Ground-state bootstrap of a Fermi–Pasta–Ulam–Tsingou chain with fixed ends

On the whole of ℝ³, with ħ = 1, H = ½(p_x² + p_y² + p_z²) + V and
  V = −[x² + (y − x)² + (z − y)² + z²] + 0.25[x⁴ + (y − x)⁴ + (z − y)⁴ + z⁴].
Bound the ground energy E₀ on both sides.

Bounds, including derived ones, are rounded outwards (lower ones down, upper ones up). Widths and growth factors come from the printed numbers, and keep two significant digits.

Expanded, V = 0.5x⁴ − x³y + 1.5x²y² − xy³ + 0.5y⁴ − y³z + 1.5y²z² − yz³ + 0.5z⁴ − 2x² + 2xy − 2y² + 2yz − 2z². The ground state is invariant under (x, y, z) → (−x, −y, −z) and (x, z) → (z, x). The partial derivatives of V are
  V_x = 2x³ − 3x²y + 3xy² − y³ − 4x + 2y
  V_y = −x³ + 3x²y − 3xy² + 2y³ − 3y²z + 3yz² − z³ + 2x − 4y + 2z
  V_z = −y³ + 3y²z − 3yz² + 2z³ + 2y − 4z
Stationarity, ⟨[H, O]⟩ = 0, gives
  O = xp_x: ⟨p_x²⟩ = 2⟨x⁴⟩ − 3⟨x³y⟩ + 3⟨x²y²⟩ − ⟨xy³⟩ − 4⟨x²⟩ + 2⟨xy⟩
  O = yp_y: ⟨p_y²⟩ = −⟨x³y⟩ + 3⟨x²y²⟩ − 3⟨xy³⟩ + 2⟨y⁴⟩ − 3⟨y³z⟩ + 3⟨y²z²⟩ − ⟨yz³⟩ + 2⟨xy⟩ − 4⟨y²⟩ + 2⟨yz⟩
  O = xp_y − yp_x: −⟨x⁴⟩ + ⟨x³y⟩ − ⟨xy³⟩ − 3⟨xy²z⟩ + 3⟨xyz²⟩ − ⟨xz³⟩ + ⟨y⁴⟩ + 2⟨x²⟩ + 2⟨xz⟩ − 2⟨y²⟩ = 0
  O = yp_z − zp_y: ⟨x³z⟩ − 3⟨x²yz⟩ + 3⟨xy²z⟩ − ⟨y⁴⟩ + ⟨y³z⟩ − ⟨yz³⟩ + ⟨z⁴⟩ − 2⟨xz⟩ + 2⟨y²⟩ − 2⟨z²⟩ = 0
So E₀ = ⟨ε⟩, with ε = 1.5x⁴ − 3x³y + 4.5x²y² − 3xy³ + 1.5y⁴ − 3y³z + 4.5y²z² − 3yz³ + 1.5z⁴ − 4x² + 4xy − 4y² + 4yz − 4z².

Every state has ⟨O†O⟩ ≥ 0, and the ground state also has ⟨O†[H, O]⟩ ≥ 0, as O cannot lower its energy. For O = ∂_x + W, with a polynomial W, these are ⟨P⟩ ≥ 0 and ⟨N⟩ ≥ 0, where
  P = xV_x + W² − W_x, N = ½V_xx − 2WV_x + 0.5|∇W|², and likewise in the other variables.

From below:
  O = ∂_x + 0.3x − 0.1y: P₁ = 2x⁴ − 3x³y + 3x²y² − xy³ − 3.91x² + 1.94xy + 0.01y² − 0.3
  O = ∂_y − 0.1x + 0.4y − 0.1z: P₂ = −x³y + 3x²y² − 3xy³ + 2y⁴ − 3y³z + 3y²z² − yz³ + 0.01x² + 1.92xy + 0.02xz − 3.84y² + 1.92yz + 0.01z² − 0.4
  O = ∂_z − 0.1y + 0.3z: P₃ = −y³z + 3y²z² − 3yz³ + 2z⁴ + 0.01y² + 1.94yz − 3.91z² − 0.3
  ε − 0.5P₁ − 0.5P₂ − 0.5P₃ = 0.5x⁴ − x³y + 1.5x²y² − xy³ + 0.5y⁴ − y³z + 1.5y²z² − yz³ + 0.5z⁴ − 2.05x² + 2.07xy − 0.01xz − 2.09y² + 2.07yz − 2.05z² + 0.5
This equals −4 + Σ vᵀGv, where the positive pivots of G's Gaussian elimination show that it is a sum of squares:
  v = (z², yz, y², xy, x², 1), G = [0.5, −0.5, 0.247, 0, 0, −1.02952; −0.5, 1.006, −0.5, 0, 0, 1.035; 0.247, −0.5, 0.5, −0.5, 0.247, −1.045; 0, 0, −0.5, 1.006, −0.5, 1.035; 0, 0, 0.247, −0.5, 0.5, −1.02952; −1.02952, 1.035, −1.045, 1.035, −1.02952, 4.5], pivots ≈ 0.50, 0.51, 0.25, 0.012, 0.25, 0.092
  v = (z, x), G = [0.00904, −0.005; −0.005, 0.00904], pivots ≈ 0.0090, 0.0063
Hence E₀ ≥ −4.

From above:
  O = ∂_x + 1.7x: N₄ = −6.8x⁴ + 10.2x³y − 10.2x²y² + 3.4xy³ + 16.6x² − 9.8xy + 1.5y² − 0.555
  O = ∂_y + 3.1y: N₅ = 6.2x³y − 18.6x²y² + 18.6xy³ − 12.4y⁴ + 18.6y³z − 18.6y²z² + 6.2yz³ + 1.5x² − 15.4xy + 27.8y² − 15.4yz + 1.5z² + 2.805
  O = ∂_z + 1.7z: N₆ = 3.4y³z − 10.2y²z² + 10.2yz³ − 6.8z⁴ + 1.5y² − 9.8yz + 16.6z² − 0.555
  −ε − 0.225N₄ − 0.123N₅ − 0.225N₆ = 0.03x⁴ − 0.0576x³y + 0.0828x²y² − 0.0528xy³ + 0.0252y⁴ − 0.0528y³z + 0.0828y²z² − 0.0576yz³ + 0.03z⁴ + 0.0805x² + 0.0992xy − 0.0944y² + 0.0992yz + 0.0805z² − 0.095265
This equals −0.2 + 0.1x² + 0.1z² + vᵀGv:
  v = (z², yz, y², xy, x², 1), G = [0.03, −0.0288, 0.006, 0, 0, −0.00975; −0.0288, 0.0708, −0.0264, 0, 0, 0.0496; 0.006, −0.0264, 0.0252, −0.0264, 0.006, −0.0472; 0, 0, −0.0264, 0.0708, −0.0288, 0.0496; 0, 0, 0.006, −0.0288, 0.03, −0.00975; −0.00975, 0.0496, −0.0472, 0.0496, −0.00975, 0.104735], pivots ≈ 0.030, 0.043, 0.014, 0.021, 0.013, 0.016
Hence E₀ ≤ 0.2.

Give weight 1 to x, y and z and weight 2 to each momentum. Both conditions, for all O up to a total weight, and stationarity, for products of two such O, form a semidefinite program in the moments. Its least and greatest ⟨H⟩ bound E₀, and its duals are checked exactly. The width between the bounds is relative to the zero-point energy, E₀ − min V ≈ 2.93.

constraints | free moments | lower | upper | width | seconds
⟨V⟩ with position moments only | 13 | −4.0001 | none | — | 0.03
weight 2, without ⟨O†[H, O]⟩ ≥ 0 | 12 | −3.74 | none | — | 0.03
weight 2 (13 operators) | 12 | −3.74 | −0.42 | 1.1 | 0.06
weight 3 (32 operators) | 32 | −1.28 | −0.42 | 0.29 | 0.2
weight 4 (71 operators) | 65 | −1.089 | −0.75 | 0.12 | 0.9
weight 5 (140 operators) | 129 | −1.07557 | −1.020 | 0.019 | 11
weight 6 (259 operators) | 225 | −1.074921 | −1.0733 | 5.5×10⁻⁴ | 110

Trial states give E₀ ≤ −0.77 (Hartree product) and E₀ ≤ −1.074845 (24 oscillator states a variable). The bootstrap's upper bound passes the first at weight 5.

With constraints left out at weight 4, each bound's distance from the opposite end of the best interval, [−1.074921, −1.074845], grows by the factor in brackets:

restriction | lower | upper
no O above weight 2 mixes variables | −2.09 (×72) | −0.48 (×1.8)
no O above weight 2 mixes three variables | −1.092 (×1.2) | −0.74 (×1.0)
⟨O†O⟩ only without momenta | −2.89 (×130) | −0.68 (×1.2)
⟨O†O⟩ only to weight 3 | −1.27 (×14) | −0.70 (×1.2)
no O of weight 4 acts on y | −1.18 (×7.4) | −0.58 (×1.5)

The same constraints bound other means. The further columns are uncertified.

mean of | certified at weight 4 | a loose optimum at weight 2, without ⟨O†[H, O]⟩ ≥ 0 | Hartree product state
x² | [0.98, 1.46] | 2.04 | 1.34
y² | [0.4, 3.0] | 1.98 | 0.98
xy | [0.1, 1.6] | 0.97 | 0.68
xz | [−0.7, 1.1] | 0.63 | 0.95
x⁴ | [2.1, 3.6] | 4.16 | 3.14
p_x² | [0.45, 0.90] | 0.16 | 0.74

The covariance of x and y is in [0.1, 1.6], so they are correlated. The variance of y is at least 0.4, so the dipole sum rule makes its polarizability at least 4 × 0.4² ≥ 0.640. The harmonic approximation min V + ½Σω, with min V ≈ −4 and ω ≈ 1.53, 2.83, 3.70, gives 0.03, which is provably too high.